Which solvable potential comes closest to the Morse potential?

In the continuum in three dimensions, H = −∇² + V(r) (ħ = 1, mass ½), with V(r) = 80(5e^(−2r) − 2e^(−r)). With n radial nodes, bound the levels (n = 1, ℓ = 2), (n = 0, ℓ = 4), (n = 0, ℓ = 6) and (n = 2, ℓ = 3) by pointwise comparison with solvable potentials. Errors, in brackets, are relative to the binding energy.

Bounds are rounded outwards (lower ones down, upper ones up). Errors and the gap come from the printed numbers.

Let U be V plus the centrifugal term. If U − W ≥ c everywhere, min–max puts each level above c plus W's level, and U − W ≤ c puts it below. Each c is proved in interval arithmetic, for rounded parameters. Only some of the forms tried are listed. On each side the last is the best, leaving aside any that barely improves on a simpler one. Errors are measured from the middle of the node count's interval.

For n = 1, ℓ = 2, U = 80(5e^(−2r) − 2e^(−r)) + 6/r², and a validated node count gives −4.7431 < E < −4.7430.
- The Morse form, W = α²b²(e^(−2α(r − s)) − 2e^(−α(r − s))), has the level −α²(b − n − ½)² if b > n + ½, on the whole line, which only lowers it. With α = 1, s = 1.7 and b = 3.71: W = 13.7641[e^(−2(r − 1.7)) − 2e^(−(r − 1.7))] and U − W ≥ −0.044, tightest at r ≈ 1.6. Adding −(1·2.21)² ≈ −4.884 gives E ≥ −4.93 (3.9%).
- The Kratzer form, W = s(s − 1)/r² − b/r, has the level −b²/(2n + 2s)². With s = 10.7 and b = 124: W = 103.79/r² − 124/r and U − W ≤ 23.626, tightest at r ≈ 1.3. Adding −(124/23.4)² ≈ −28.081 gives E ≤ −4.45 (6.2%).
- The Pöschl–Teller form, W = α²s(s − 1)/sinh²(αr) − α²b(b + 1) sech²(αr), has the level −α²(b − s − 2n)² if b > s + 2n. With α = 0.5, s = 7.3 and b = 13.8: W = 11.4975/sinh²(0.5r) − 51.06 sech²(0.5r) and U − W ≤ 0.3836, tightest at r ≈ 2.9. Adding −(0.5·4.5)² ≈ −5.0625 gives E ≤ −4.678 (1.4%).
The gap is 5.3%. This is how far the two best curves lie from U:
r | 1.1 | 1.5 | 2.7 | 3.2 | 3.9
probability inside r | 2% | 16% | 52% | 83% | 98%
Morse, below | 0.526 | 0.014 | 0.185 | 0.230 | 0.245
Pöschl–Teller, above | 0.492 | 0.044 | 0.007 | 0.006 | 0.062

For n = 0, ℓ = 4, U = 80(5e^(−2r) − 2e^(−r)) + 20/r², and a validated node count gives −6.4122 < E < −6.4121.
- Coulomb, with s = 5 and b = 25.5: W = 20/r² − 25.5/r and U − W ≥ −1.591, tightest at r ≈ 2.0. Adding −(25.5/10)² ≈ −6.503 gives E ≥ −8.10 (26%).
- Pöschl–Teller, with α = 0.39, s = 5 and b = 11.9: W = 3.042/sinh²(0.39r) − 23.348871 sech²(0.39r) and U − W ≥ −0.025, tightest at r ≈ 2.0 and ∞. Adding −(0.39·6.9)² ≈ −7.241 gives E ≥ −7.27 (13%).
- Morse, with α = 1.1, s = 1.88 and b = 2.76: W = 9.217296[e^(−2.2(r − 1.88)) − 2e^(−1.1(r − 1.88))] and U − W ≥ −0.2846, tightest at r ≈ 2.3. Adding −(1.1·2.26)² ≈ −6.1802 gives E ≥ −6.465 (0.82%).
- Kratzer, with s = 11.9 and b = 137: W = 129.71/r² − 137/r and U − W ≤ 26.8137, tightest at r ≈ 2.4. Adding −(137/23.8)² ≈ −33.1350 gives E ≤ −6.321 (1.4%).
- Pöschl–Teller, with α = 0.51, s = 8.43 and b = 13.7: W = 16.29133749/sinh²(0.51r) − 52.381539 sech²(0.51r) and U − W ≤ 0.8562, tightest at r ≈ 2.7. Adding −(0.51·5.27)² ≈ −7.2237 gives E ≤ −6.367 (0.70%).

For n = 0, ℓ = 6, U = 80(5e^(−2r) − 2e^(−r)) + 42/r², and a validated node count gives −1.9065 < E < −1.9064.
- Pöschl–Teller, with α = 0.5, s = 7 and b = 10.1: W = 10.5/sinh²(0.5r) − 28.0275 sech²(0.5r) and U − W ≥ 0, tightest at r ≈ 2.3 and ∞. Adding −(0.5·3.1)² ≈ −2.403 gives E ≥ −2.41 (26%).
- Morse, with α = 1.2, s = 2.18 and b = 1.7: W = 4.1616[e^(−2.4(r − 2.18)) − 2e^(−1.2(r − 2.18))] and U − W ≥ 0, tightest at r ≈ 2.3 and ∞. Adding −(1.2·1.2)² ≈ −2.074 gives E ≥ −2.08 (9.1%).
- Kratzer, with s = 12.6 and b = 131: W = 146.16/r² − 131/r and U − W ≤ 25.301, tightest at r ≈ 1.4 and 2.6. Adding −(131/25.2)² ≈ −27.023 gives E ≤ −1.72 (9.8%).
- Pöschl–Teller, with α = 0.54, s = 10 and b = 13.3: W = 26.244/sinh²(0.54r) − 55.459404 sech²(0.54r) and U − W ≤ 1.293, tightest at r ≈ 3.4. Adding −(0.54·3.3)² ≈ −3.1755 gives E ≤ −1.882 (1.3%).

For n = 2, ℓ = 3, U = 80(5e^(−2r) − 2e^(−r)) + 12/r², and a validated node count gives −0.5275 < E < −0.5274.
- Morse, with α = 1.1, s = 1.72 and b = 3.31: W = 13.256881[e^(−2.2(r − 1.72)) − 2e^(−1.1(r − 1.72))] and U − W ≥ −0.0093, tightest at r ≈ 3.5 and ∞. Adding −(1.1·0.81)² ≈ −0.7939 gives E ≥ −0.804 (52%).
- Pöschl–Teller, with α = 0.52, s = 8.03 and b = 13.7: W = 15.26432336/sinh²(0.52r) − 54.455856 sech²(0.52r) and U − W ≤ 0.2716, tightest at r ≈ 4.5. Adding −(0.52·1.67)² ≈ −0.7541 gives E ≤ −0.482 (8.6%).

By these comparisons, the step from (n = 0, ℓ = 4) up to (n = 1, ℓ = 2) is between 1.43 and 1.79, which proves their order.